Temple and Schur bounds for Cu₄Cr as a centred tetrahedron

Sites 1, 2, 3, 4 are Cu²⁺ (s = 1/2); site 5 is Cr³⁺ (s = 3/2). H = Σ J Sᵢ·Sⱼ over 10 bonds (model values, cm⁻¹):
J = 60 on 1–2, 1–4, 2–3, 2–4, 3–4
J = 50 on 1–3
J = 10 on 1–5, 2–5, 4–5
J = 8 on 3–5
Bound E(S), the lowest energy of total spin S, and find the ground state's spin.

Bounds are rounded outwards (lower ones down, upper ones up), and the squared elements w and the terms of Schur's sum are rounded up. Errors and differences come from the printed numbers.

With S(…) summing spins, H is H₀ = 50 S₁·S₃ + 60 S(1,3)·S₄ + 60 S(1,3,4)·S₂ + 10 S(1,2,3,4)·S₅ plus V = −2 S₃·S₅. If S(1,3), S(1,3,4) and S(1,2,3,4) have spins a, b and c, H₀ has Kambe's levels ε = −5 a(a+1) + 25 c(c+1) + 5 S(S+1) − 101.25. Also −2 S₃·S₅ ≥ −2×(1/2)×(3/2) = −1.5.

By Weyl, a sector's nth level is at least its nth ε − 1.5; ρ is this bound for n = 2. Its first Kambe state has ⟨H⟩ = η ≥ E, where each bond of V adds J × projection factors × the dot product of the groups it joins. V's squared elements w to other states follow from 6j symbols, and only nonzero ones are listed. Temple gives E ≥ η − Σw/(ρ − η) if η < ρ. The Schur complement gives E ≥ L if L < ρ and Σ w/(ε − 1.5 − L) ≤ η − L.

S = 3/2, 6 multiplets: (a, b, c) = (1, 1/2, 0) at ε = −92.5, (0, 1/2, 0) at −82.5, (1, 1/2, 1) at −42.5, (1, 3/2, 1) at −42.5, …
  η = −92.5 + 0 = −92.5, and ρ = −84.
  To (1, 1/2, 1) at −42.5: w = 2²×5/12 < 1.667
  To (1, 3/2, 1) at −42.5: w = 2²×5/24 < 0.8334
  To (0, 1/2, 1) at −32.5: w = 2²×5/16 = 1.25
  Temple: E ≥ −92.5 − 3.7504/8.5 ≥ −92.9413.
  Schur: L = −92.5729 works, as 1.667/48.5729 + 0.8334/48.5729 + 1.25/58.5729 ≤ 0.03432 + 0.01716 + 0.02135 = 0.07283 ≤ 0.0729.

S = 1/2, 4 multiplets: (a, b, c) = (1, 1/2, 1) at ε = −57.5, (1, 3/2, 1) at −57.5, (0, 1/2, 1) at −47.5, (1, 3/2, 2) at 42.5.
  η = −57.5 − 2×(1/3)×(−5/2) = −335/6, between −55.83334 and −55.83333. The lowest ε is degenerate, so Weyl's E ≥ −59 stands.

Diagonalization certifies −92.569435 ≤ E(3/2) ≤ −92.569434. Errors from that upper end, relative to η − E ≈ −92.5 + 92.569434 = 0.069434, with Schur and Ritz keeping the lowest Kambe states exactly:
  Weyl: ≥ −94 (2060%)
  Temple: ≥ −92.9413 (536%)
  1 to 2 states: ≥ −92.5729 (5.0%), ≤ −92.5 (100%)
  4 states: ≥ −92.56996 (0.76%), ≤ −92.5494 (29%)
  5 states: ≥ −92.569435 (<0.01%), ≤ −92.569434 (<0.01%)
Second-order perturbation theory, −92.5 − 1.667/50 − 0.8334/50 − 1.25/60 ≈ −92.5708, is too low by 2.0% of η − E.

For other spins Weyl gives E(5/2) ≥ −19 from (1, 1/2, 1), E(7/2) ≥ 116 from (1, 3/2, 2). So S = 3/2 is lowest, by between −59 + 92.569434 = 33.569434 and −55.83333 + 92.569435 = 36.736105 cm⁻¹.